Lower bounds from smaller clusters, for an exciton on a neutral donor with hole mass 1.5 and electron masses 5 and 1 in a plane

Four point charges move in a continuous plane, with H = Σ pᵢ²/2mᵢ + Σᵢ<ⱼ qᵢqⱼ/rᵢⱼ and ħ = 1. Particles 1 to 4 have charges +1, −1, +1, −1 and masses ∞, 5, 1.5, 1. E is the bottom of the spectrum. Labels such as 12 name groups of particles. Bound E by splitting H.

Bounds are rounded outwards (lower ones down, upper ones up). Gaps, and percentages of them, come from the printed numbers.

If H is split into pieces, E is at least the sum of their ground energies. An attraction −g/r with kinetic energy νk²/2, where the momentum k is conjugate to the separation, has the ground energy −2g²/ν. An isolated pair has ν = 1/mᵢ + 1/mⱼ:
attracting pairs | g | ν | energy alone
12 | 1 | 0.2 | −10
14 | 1 | 1 | −2
23 | 1 | 13/15 | −30/13
34 | 1 | 5/3 | −1.2

Drop the repulsions (13, 24) and divide each particle's kinetic energy equally among its attractions. Rounded down, the pairs get ν₁₂ = 0.1; ν₁₄ = 0.5; ν₂₃ = 13/30; ν₃₄ = 5/6, so E ≥ −2[1/0.1 + 1/0.5 + 1/(13/30) + 1/(5/6)] ≥ −31.016. Better, particle 2 gives all to 12; 3 gives 0.83 to 23 and 0.17 to 34; 4 gives 0.56 to 14 and 0.44 to 34. Then ν₁₂ = 0.2; ν₁₄ = 0.56; ν₂₃ = ν₃₄ = 0.5533, and E ≥ −2[1/0.2 + 1/0.56 + 2 × 1/0.5533] ≥ −20.801.

Any combination Σcₙpₙ with cⱼ − cᵢ = 1 (and c₁ = 0) is conjugate to the separation of i and j. A semidefinite program picks
k₁₂ = p₂ + 0.216p₃ + 0.053p₄, ν₁₂ = 0.1955
k₁₄ = 0.004p₂ + 0.142p₃ + p₄, ν₁₄ = 0.686
k₂₃ = −0.082p₂ + 0.918p₃ + 0.179p₄, ν₂₃ = 0.603
k₃₄ = −0.009p₂ − 0.405p₃ + 0.595p₄, ν₃₄ = 0.824
To three decimals, Σνk² is 0.2p₂² + 0.666p₃² + 0.998p₄², and twice the kinetic energy is 0.2p₂² + 0.667p₃² + p₄². Unrounded, the latter minus the former is positive semidefinite. So E ≥ −2[1/0.1955 + 1/0.686 + 1/0.603 + 1/0.824] ≥ −18.890.

A triple can also keep part of a repulsion. Each takes a positive part of the kinetic form, which fixes its three ν (rounded here, with their shares of the isolated values; the rest of each is spent in triples that lack that pair). Its energy is at least inf (hφ)/φ for its Hamiltonian h and any φ > 0 (Barta). Here log φ is a polynomial of 255 terms in compactified distances, and Bernstein expansions verify the infimum. With optimized shares:
124: potential −0.44/r₁₂ − 0.94/r₁₄ + 0.93/r₂₄, with ν₁₂ = 0.08737 (44%), ν₁₄ = 0.39785 (40%), ν₂₄ = 0.38572 (32%). Its pair 14 alone would have −4.442, and the triple is above −4.4867.
123: potential −0.56/r₁₂ − 0.94/r₂₃ + 0.95/r₁₃, with ν₁₂ = 0.1126 (56%), ν₂₃ = 0.4129 (48%), ν₁₃ = 0.1960 (29%). Its pair 12 alone would have −5.570, and the triple is above −5.6282.
234: potential −0.06/r₂₃ − 0.55/r₃₄ + 0.07/r₂₄, with ν₂₃ = 0.1956 (23%), ν₃₄ = 0.8676 (52%), ν₂₄ = 0.2394 (20%). Its pair 34 alone would have −0.6973, and the triple is above −0.7092.
134: potential −0.06/r₁₄ − 0.45/r₃₄ + 0.05/r₁₃, with ν₁₄ = 0.2740 (27%), ν₃₄ = 0.7141 (43%), ν₁₃ = 0.1171 (18%). Its pair 34 alone would have −0.5671, and the triple is above −0.5875.
So E ≥ −4.4867 − 5.6282 − 0.7092 − 0.5875 ≥ −11.412.

From above, 200 correlated Gaussians give E ≤ −11.200, in ball arithmetic. Relative to that energy:
pieces | E ≥ | gap | seconds
pairs, equal shares | −31.016 | 177% | –
pairs, tuned shares | −20.801 | 86% | –
pairs, mixed momenta | −18.890 | 69% | 0.03
triples | −11.412 | 1.9% | 210
Thus −11.412 ≤ E ≤ −11.200, from the row for triples. Triples close 97% of the gap that pairs leave.

The rest is uncertified. The triples' own trial energies add up to −11.299, so up to about 53% of their gap comes from bounding them, and the rest from the splitting. With the repulsions dropped, the best triples would give about −18.3. In the Gaussian state the repulsion is 0.102 (13) and 0.102 (24), or 2.7% of the pairs' gap of 7.690. Each triple's mean in that state exceeds its bound. The last column is the loss, relative to |E|, of the best splitting without that triple and its copies.
triple | mean | excess, over all copies | loss without it
124 | −4.3869 | 0.0998 | 14%
123 | −5.5531 | 0.0751 | 19%
234 | −0.6938 | 0.0154 | under 0.5%
134 | −0.5663 | 0.0212 | under 0.5%

The relaxations' optimal ⟨1/r⟩, beside the Gaussian state's:
pairs | coupling | pairs' optimum | triples' optimum | Gaussians
12 | −1 | 20.5 | 20 | 20.0
13 | +1 | dropped | 1.4 | 0.102
14 | −1 | 5.83 | 1.6 | 0.102
23 | −1 | 6.63 | 1.6 | 0.103
24 | +1 | dropped | 1.3 | 0.102
34 | −1 | 4.85 | 2.5 | 2.40